The third [3,1]S level of four electrons on a many-valley donor of charge 4, by projecting the repulsion

In an isotropic effective-mass model, four electrons with spin and valley labels are bound to a fixed charge Z = 4. In the continuum and in effective hartree, H = Σᵢ(pᵢ²/2 − 4/rᵢ) + Σᵢ<ⱼ 1/rᵢⱼ. The sector [3,1]S has an orbital function of Young symmetry [3,1] (three electrons can share an orbital, but not four), L = 0 and even parity, with multiplets at E₁ ≤ E₂ ≤ …. Enclose E₃.

Bounds and ranges are rounded outwards (lower ends down, upper ends up), with the blocks' levels rounded down. The shares kept and each step's gap come from the printed numbers.

Without repulsion the orbitals lie at −8/n², and [3,1]S begins with 1s³2s at −26; 1s³3s at −24.889; 1s³4s at −24.5; 1s³5s at −24.32. So E₃ ≥ −24.5. As Z → ∞ the third level becomes 1s³4s. The hydrogenic Slater integrals of 1s³4s, in units of Z, are F⁰ = 5/8 for 1s²; F⁰ = 22513/390625, G⁰ = 22848/9765625 for 1s4s.

For a projector P on pair functions, Cauchy–Schwarz gives 1/r₁₂ ≥ P(P r₁₂ P)⁻¹P (Bazley). With a single function this replaces ⟨1/r₁₂⟩ by 1/⟨r₁₂⟩. At Z = 4 the six pairs of 1s³4s [3,1]S are:
pair | number | ⟨1/r₁₂⟩ | ⟨r₁₂⟩ | share kept
1s² [2]S | 3 | F⁰ = 2.500 | 0.5469 | 73%
1s4s [1,1]S | 2 | F⁰ − G⁰ = 0.2212 | 6.016 | 75%
1s4s [2]S | 1 | F⁰ + G⁰ = 0.2399 | 6.014 | 69%
Summed over pairs, that keeps 5.98 of a repulsion of 8.18.

Let P cover all pairs from 1s–4s, so that an electron outside this set feels no repulsion. Lower all omitted orbitals of each l to the first of them, written for instance ≥5s (Fox). This comparison Hamiltonian splits into blocks. The inner block, with all four in the set, has 45 states, starting at −18.612, −18.425 and −17.898. The others have infinitely degenerate levels. Here are the lowest few, one for each symmetry of the core, which is named by its largest component:
1s³ [3]S + ≥5s: −18.370 − 8/25 ≥ −18.690
1s² [2]S + ≥2p, ≥2p: −14.106 − 8/4 − 8/4 ≥ −18.106
The first undercuts −17.898, so E₃ ≥ −18.690.

Next we add hydrogenic shells or compact orbitals r^(l+j) exp(−8r), j = 0, 1, …, whose one-electron levels are also replaced by lower bounds. Compact (1,1) means one s and one p in all. At each step E₃ lies above the lesser of the two block columns, and below full CI in the same orbitals, all verified in interval arithmetic. Gaps are relative to 7.162, the best CI energy's rise above −24.5, and times leave out the integrals and the other moves.
step | added | states | inner block's third level | lowest other block | CI | gap | seconds | other moves tried, and their gaps
1 | 1s–4s | 45 | −17.898 | [3]S + ≥5s at −18.690 | −15.831 | 40% | 0.07 | –
2 | 5s–6s | 210 | −18.395 | [3]S + ≥7s at −18.526 | −17.062 | 20% | 0.06 | compact (1,1): 29%
3 | compact (1,1) | 427 | −17.790 | [3]S + ≥7s at −17.922 | −17.174 | 10% | 0.1 | 7s–8s: 19%
4 | compact (2,2,1) | 1001 | −17.533 | [2]S + ≥2p, ≥2p at −17.728 | −17.280 | 6.3% | 0.3 | 7s–8s: 9.2%
5 | 7s–8s, 2p | 2564 | −17.535 | [3]S + ≥9s at −17.593 | −17.300 | 4.1% | 0.6 | compact (3,3,2,1): 5.4%
6 | compact (3,3,2,1) | 5687 | −17.453 | [3]S + ≥9s at −17.512 | −17.329 | 2.6% | 1.1 | 9s–10s: 3.6%
7 | compact (5,4,3,2) | 14515 | −17.423 | [3]S + ≥9s at −17.482 | −17.336 | 2.0% | 2.9 | 9s–10s: 2.1%
8 | 9s–10s | 19808 | −17.424 | [3]S + ≥11s at −17.450 | −17.337 | 1.6% | 8.0 | compact (7,6,5,4,3): 1.6%
9 | compact (7,6,5,4,3) | 85331 | −17.400 | [3]S + ≥11s at −17.423 | −17.338 | 1.2% | 64 | 11s–12s: 1.3%
Step 2 moves the limiting block's ≥5s to ≥7s, worth 8(1/25 − 1/49) = 0.157, and the bound, now set by [3]S + ≥7s, gains 0.164. Step 5 moves the limiting block's ≥2p to ≥3p for two electrons, worth 8(1/4 − 1/9 + 1/4 − 1/9) = 2.22, and the bound, now set by [3]S + ≥9s, gains 0.135. The block [3]S + ≥11s still limits the last step. Further shells weren't added, within the limits set on the ladder. Thus −17.423 ≤ E₃ ≤ −17.338, from step 9.

These diagnostics are uncertified, and use unrounded values. The last CI state's repulsion of 6.13 comes mainly from the pair symmetries below. The fourth column is the share that the projection misses in each step's own CI state, or a dash if that has no such pairs. The last is how far the third inner level, whichever state that then is, falls if this symmetry's repulsion is dropped.
symmetry | pairs | repulsion | missed at steps 1–9 | fall
[2]S | 3.99 | 5.97 | 22%, 18%, 5.2%, 2.5%, 2.5%, 1.7%, 1.4%, 1.4%, 0.93% | 6.75
[1,1]S | 2.00 | 0.146 | 22%, 1.4%, 1.3%, 1.2%, 0.21%, 0.15%, 0.11%, 0.11%, 0.082% | 0.250
[2]P° | 0.01 | 0.0136 | –, –, 19%, 6.7%, 6.1%, 3.3%, 2.6%, 2.6%, 1.6% | 0.0167
In all 0.056 is missed, 99% of it in [2]S pairs, against a last gap of 0.085 that includes a drop of 0.023 to the block [3]S + ≥11s. Traces aside, the CI state (in brackets, the inner block's) has 3.993 (3.994) s and 0.007 (0.006) p electrons, and in unscreened orbitals it includes 41% (42%) 1s³6s, 31% (31%) 1s³7s, 9.2% (9.3%) 1s³4s and 4.8% (4.6%) 1s³8s.

The [3,1]S continuum starts at the lowest [3]S level of three electrons, which a separate calculation puts in [−17.300, −17.299]. So E₃ is bound by 0.038 to 0.124. Step 9's other eigenvalues put E₁ in [−17.578, −17.514] and E₂ in [−17.438, −17.376]. With the inner block's next level in place of its third, the best step gives only E₄ ≥ −17.423, which proves no gap above E₃.

Beyond first order, Δ = E₃ + (49/32)Z² − 2.04556Z lies in [−1.106, −1.020]. Projection and CI at other charges give:
Z = 6 (1s–6s + 25 compact): E₃ in [−44.025, −43.869], Δ in [−1.174, −1.017]
Z = 10 (1s–5s + 25 compact): E₃ in [−133.915, −133.673], Δ in [−1.246, −1.003]